Orientation of ¹³⁸Ba¹³⁰Te in 0.6 kV/cm and 4 GW/cm²

Treat ¹³⁸Ba¹³⁰Te as a rigid linear rotor with B = 0.8776 GHz. A static field of 0.6 kV/cm acts on its dipole of 11.37 D, and a nonresonant laser of 4 GW/cm², polarized along that field, acts on its polarizability anisotropy of 22 Å³ (B3LYP/def2-TZVPPD). The coupling is 0.5034 GHz per D·kV/cm and 0.3163 GHz per Å³·GW/cm². In units of B, rounded, with constants dropped and nuclear spin ignored,

H = J² − 3.91 cos θ − 31.7 cos²θ,

where θ is the angle between axis and field. The angular momentum J has projection M = 0 on the field. Bound the lowest energy E in this sector, and its ⟨cos θ⟩. All claims are about this model, not about experiment.

Bounds, including derived ones and the tabulated min U and max U, are rounded outwards (lower ones down, upper ones up). Slacks come from the printed numbers.

Put c = cos θ and write the state's θ dependence as f(c). Then H takes f to −(1 − c²)f″ + 2cf′ + (−3.91c − 31.7c²)f. Dropping the derivatives gives E ≥ −35.61, from c = 1. The field-free state f = 1 has ⟨c⟩ = 0 and ⟨c²⟩ = 1/3, so E ≤ −10.56.

For f = exp(∫W dc) the local energy is

U = −3.91c − 31.7c² + 2cW − (1 − c²)(W′ + W²),

and Barta's inequalities put E between its least and greatest values on [−1, 1]. The least is concave in W, so finding a good polynomial W is a convex problem.

W = 2 gives U = −4 + 0.09c − 27.7c², with minima −31.79 at c = −1 and −31.61 at c = 1.

W = 2.08 + 3.2c gives U = −7.5264 − 13.062c − 28.0136c² + 13.312c³ + 10.24c⁴, with minima −25.550 at c = −1 and −25.557 at c = 0.91.

W = 3.583 + 3.314c − 1.628c² gives U ≈ −16.15189 − 17.23612c − 8.23646c² + 28.02651c³ − 3.33404c⁴ − 10.79038c⁵ + 2.65038c⁶, with minima −25.0720 at c = −1, −25.0730 at c = 0.83 and −25.0720 at c = 1.

In the table, Ritz's upper bound uses a polynomial f of one degree more than W. Degree 25 gives E ≤ −25.02475804, which is 14.5 below the field-free state's energy. Slack is the distance from min U up to that bound, relative to 14.5. The moments are those of the dual optimum, an uncertified distribution on the lowest points of U.

degree of W | min U | slack | max U | Ritz | ⟨c⟩ | ⟨c²⟩ | time
0 | −31.8 | 47% | −3 | −17.7 | 0.000 | 1.000 | 30 ms
1 | −25.56 | 3.7% | −6 | −21.9 | 0.827 | 0.835 | 40 ms
2 | −25.074 | 0.34% | −12 | −23.9 | 0.897 | 0.828 | 60 ms
3 | −25.0294 | 0.032% | −16.9 | −24.73 | 0.904 | 0.828 | 90 ms
5 | −25.024858 | 0.00069% | −22.0 | −25.0156 | 0.905 | 0.828 | 200 ms
7 | −25.0247637 | 3.9×10⁻⁵% | −21.9 | −25.02465 | 0.905 | 0.828 | 300 ms

The state of degree 25 has ⟨c⟩ = 0.905 and ⟨c²⟩ = 0.828. Altogether −25.0247637 ≤ E ≤ −25.02475804, or about −21.96 GHz for ¹³⁸Ba¹³⁰Te. Barta's lower bound is closer than Ritz's upper one in every row. The constant W = 3.91/2 would make U flat, and the bound exact, if the cos²θ coupling were W² ≈ 3.82 in place of 31.7.

E is concave in the coupling x = 3.91 of cos θ, with slope −⟨cos θ⟩. Lower bounds on either side (each from its own W), with the Ritz bound at x (rounded up), therefore enclose the slope. W of degree 0 gives E ≥ −46 at x = −26.09 and E ≥ −53 at 33.91, so (−46 + 25)/30 ≤ ⟨cos θ⟩ ≤ (−25 + 53)/30, or −0.7 ≤ ⟨cos θ⟩ ≤ 1.0 (one side is trivial). W of degree 1 gives E ≥ −23.1 at x = 0.91 and E ≥ −28.1 at 6.91, so (−23.1 + 25)/3 ≤ ⟨cos θ⟩ ≤ (−25 + 28.1)/3, or 0.63 ≤ ⟨cos θ⟩ ≤ 1.04 (one side is trivial). W of degree 7 gives E ≥ −24.934289 at x = 3.81 and E ≥ −25.11525 at 4.01, so (−24.934289 + 25.024758)/0.1 ≤ ⟨cos θ⟩ ≤ (−25.024758 + 25.11525)/0.1, or 0.90469 ≤ ⟨cos θ⟩ ≤ 0.90492. The mean dipole of ¹³⁸Ba¹³⁰Te along the field is between 10.2863 and 10.2890 D.

Gaps and ratios use the printed bounds unless stated. Intermediate decimals and uncertified values are each rounded from full precision. The final lower bound is the table's at degree 7.